A sum of squares for free fermions on a tree of five sites

The c are fermion operators, and n = c†c. There are N particles. Enclose the lowest eigenvalue E₀ of
  (a) H = 2n₁ + 2n₃ − (c†₁c₂ + c†₂c₃ + 2c†₂c₄ + 3c†₄c₅ + h.c.); N = 2
  (b) H = 2n₄ + 2n₅ − (c†₁c₂ + c†₂c₃ + c†₂c₄ + c†₄c₅ + h.c.); N = 3

Bounds are rounded outwards (lower ones down, upper ones up). Unless stated otherwise, percentages come from the rounded numbers as printed.

(a) The aim is to write the energy as a constant plus squares A†A, whose means cannot be negative. H is unchanged by complex conjugation and the site permutation (1 3). Average the ground state over the group that these generate, and write ≃ between operators that then have equal means. Then H ≃ 4n₁ − 4c†₁c₂ − 4c†₂c₄ − 6c†₄c₅. Take
  A₁ = 2c₁ − 6c₂ + 11c₄ − 9c₅
    A₁†A₁ = 4n₁ + 36n₂ + 121n₄ + 81n₅ − (12c†₁c₂ − 22c†₁c₄ + 18c†₁c₅ + 66c†₂c₄ − 54c†₂c₅ + 99c†₄c₅ + h.c.) ≃ 4n₁ + 36n₂ + 121n₄ + 81n₅ − 24c†₁c₂ + 44c†₁c₄ − 36c†₁c₅ − 132c†₂c₄ + 108c†₂c₅ − 198c†₄c₅
  A₂ = 3c₂ − 8c₃ − c₅
    A₂†A₂ = 9n₂ + 64n₃ + n₅ − (24c†₂c₃ + 3c†₂c₅ − 8c†₃c₅ + h.c.) ≃ 64n₁ + 9n₂ + n₅ − 48c†₁c₂ + 16c†₁c₅ − 6c†₂c₅
  A₃ = c†₁ + 6c†₂ + c†₃ + 9c†₄ + 7c†₅
    A₃†A₃ = 168 − n₁ − 36n₂ − n₃ − 81n₄ − 49n₅ − (6c†₁c₂ + c†₁c₃ + 9c†₁c₄ + 7c†₁c₅ + 6c†₂c₃ + 54c†₂c₄ + 42c†₂c₅ + 9c†₃c₄ + 7c†₃c₅ + 63c†₄c₅ + h.c.) ≃ 168 − 2n₁ − 36n₂ − 81n₄ − 49n₅ − 24c†₁c₂ − 2c†₁c₃ − 36c†₁c₄ − 28c†₁c₅ − 108c†₂c₄ − 84c†₂c₅ − 126c†₄c₅
  (Σn − 2) ≃ −2 + 2n₁ + n₂ + n₄ + n₅, whose mean is 0
Let W = A₁†A₁ + 4A₂†A₂ + A₃†A₃ − 36(Σn − 2), and compare it with the energy term by term:
operator | coefficient in W | in 60H
c†₁c₂ | −24 + 4·(−48) − 24 = −240 | −240
c†₂c₄ | −132 − 108 = −240 | −240
c†₄c₅ | −198 − 126 = −324 | −360
n₁ | 4 + 4·64 − 2 − 36·2 = 186 | 240
c†₁c₄ | 44 − 36 = 8 | 0
c†₁c₅ | −36 + 4·16 − 28 = 0 | 0
n₂ | 36 + 4·9 − 36 − 36 = 0 | 0
c†₂c₅ | 108 + 4·(−6) − 84 = 0 | 0
n₄ | 121 − 81 − 36 = 4 | 0
n₅ | 81 + 4 − 49 − 36 = 0 | 0
c†₁c₃ | −2 | 0
1 | 168 − 36·(−2) = 240 | 0
So 60H ≃ W − 240 + 54n₁ − 4n₄ + 2c†₁c₃ − 8c†₁c₄ − 36c†₄c₅. As ⟨W⟩ ≥ 0 and products of n's have means in [0, 1] and the other terms in [−½, ½], E₀ ≥ (−240 − 4 − 1 − 4 − 18)/60 = −4.45.

For an upper bound, take the state (unnormalized; a ket lists its sites' occupations, and its own creation operators stand in the order of those sites):
  |11000⟩ + 2|10010⟩ + 2|10001⟩ − |01100⟩ + 5|01010⟩ + 6|01001⟩ + 2|00110⟩ + 2|00101⟩ + 3|00011⟩ on sites 1, 2, 3, 4 and 5, with ⟨c†₁c₂⟩ = ⟨c†₂c₃⟩ = ⟨c†₂c₄⟩ = 1/4, ⟨c†₄c₅⟩ = 19/44, ⟨n₁⟩ = ⟨n₃⟩ = 9/88
This gives −8·(1/4) − 6·(19/44) = −101/22 from the hopping and 4·(9/88) = 9/22 from the site terms. So ⟨H⟩ = −46/11 ≤ −4.1818.

Hence −4.45 ≤ E₀ ≤ −4.1818, a gap of 5.8% of the energy that the trial state gains by hopping (4.591). Numerically (uncertified) E₀ ≈ −4.2039, so the lower bound has 92% of the slack. Of the unrounded lower bound's slack in the ground state, in shares rounded to add up, the squares in turn hold 1%, 5%, under 1%, and the leftover terms 94%.

(b) Average as before. Then H ≃ 2n₄ + 2n₅ − 4c†₁c₂ − 2c†₂c₄ − 2c†₄c₅. Take
  A₁ = c₁ − 2c₂ + 5c₄ − 4c₅
    A₁†A₁ = n₁ + 4n₂ + 25n₄ + 16n₅ − (2c†₁c₂ − 5c†₁c₄ + 4c†₁c₅ + 10c†₂c₄ − 8c†₂c₅ + 20c†₄c₅ + h.c.) ≃ n₁ + 4n₂ + 25n₄ + 16n₅ − 4c†₁c₂ + 10c†₁c₄ − 8c†₁c₅ − 20c†₂c₄ + 16c†₂c₅ − 40c†₄c₅
  A₂ = 4c†₁ − 8c†₂ − 9c†₄ − 6c†₅
    A₂†A₂ = 197 − 16n₁ − 64n₂ − 81n₄ − 36n₅ + (32c†₁c₂ + 36c†₁c₄ + 24c†₁c₅ − 72c†₂c₄ − 48c†₂c₅ − 54c†₄c₅ + h.c.) ≃ 197 − 16n₁ − 64n₂ − 81n₄ − 36n₅ + 64c†₁c₂ + 72c†₁c₄ + 48c†₁c₅ − 144c†₂c₄ − 96c†₂c₅ − 108c†₄c₅
  A₃ = 9c†₁ + 6c†₂ + c†₄
    A₃†A₃ = 118 − 81n₁ − 36n₂ − n₄ − (54c†₁c₂ + 9c†₁c₄ + 6c†₂c₄ + h.c.) ≃ 118 − 81n₁ − 36n₂ − n₄ − 108c†₁c₂ − 18c†₁c₄ − 12c†₂c₄
  (Σn − 3) ≃ −3 + 2n₁ + n₂ + n₄ + n₅, whose mean is 0
Let W = 6A₁†A₁ + A₂†A₂ + 7A₃†A₃ + 298(Σn − 3):
operator | in W | in 180H
c†₁c₂ | 6·(−4) + 64 + 7·(−108) = −716 | −720
c†₂c₄ | 6·(−20) − 144 + 7·(−12) = −348 | −360
c†₄c₅ | 6·(−40) − 108 = −348 | −360
n₄ | 6·25 − 81 + 7·(−1) + 298 = 360 | 360
n₅ | 6·16 − 36 + 298 = 358 | 360
n₁ | 6 − 16 + 7·(−81) + 298·2 = 19 | 0
c†₁c₄ | 6·10 + 72 + 7·(−18) = 6 | 0
c†₁c₅ | 6·(−8) + 48 = 0 | 0
n₂ | 6·4 − 64 + 7·(−36) + 298 = 6 | 0
c†₂c₅ | 6·16 − 96 = 0 | 0
1 | 197 + 7·118 + 298·(−3) = 129 | 0
So 180H ≃ W − 129 − 19n₁ − 6n₂ + 2n₅ − 4c†₁c₂ − 6c†₁c₄ − 12c†₂c₄ − 12c†₄c₅. Thus E₀ ≥ (−129 − 19 − 6 − 2 − 3 − 6 − 6)/180 = −0.95.

For an upper bound, take the state:
  7|11100⟩ − 3|11010⟩ − 3|11001⟩ − 6|10110⟩ − 4|10101⟩ − |10011⟩ − 3|01110⟩ − 3|01101⟩ + |00111⟩ on sites 1, 2, 3, 4 and 5, with ⟨c†₁c₂⟩ = ⟨c†₂c₃⟩ = 30/139, ⟨c†₂c₄⟩ = 48/139, ⟨c†₄c₅⟩ = 42/139, ⟨n₄⟩ = 56/139, ⟨n₅⟩ = 36/139
This gives −4·(30/139) − 2·(48/139) − 2·(42/139) = −300/139 from the hopping and 2·(56/139) + 2·(36/139) = 184/139 from the site terms. So ⟨H⟩ = −116/139 ≤ −0.8345.

Hence −0.95 ≤ E₀ ≤ −0.8345, a gap of 5.4% of the energy that the trial state gains by hopping (2.158). Numerically E₀ ≈ −0.8495, so the lower bound has 87% of the slack. The squares hold 18%, 1%, 1%, and the leftover terms 80%.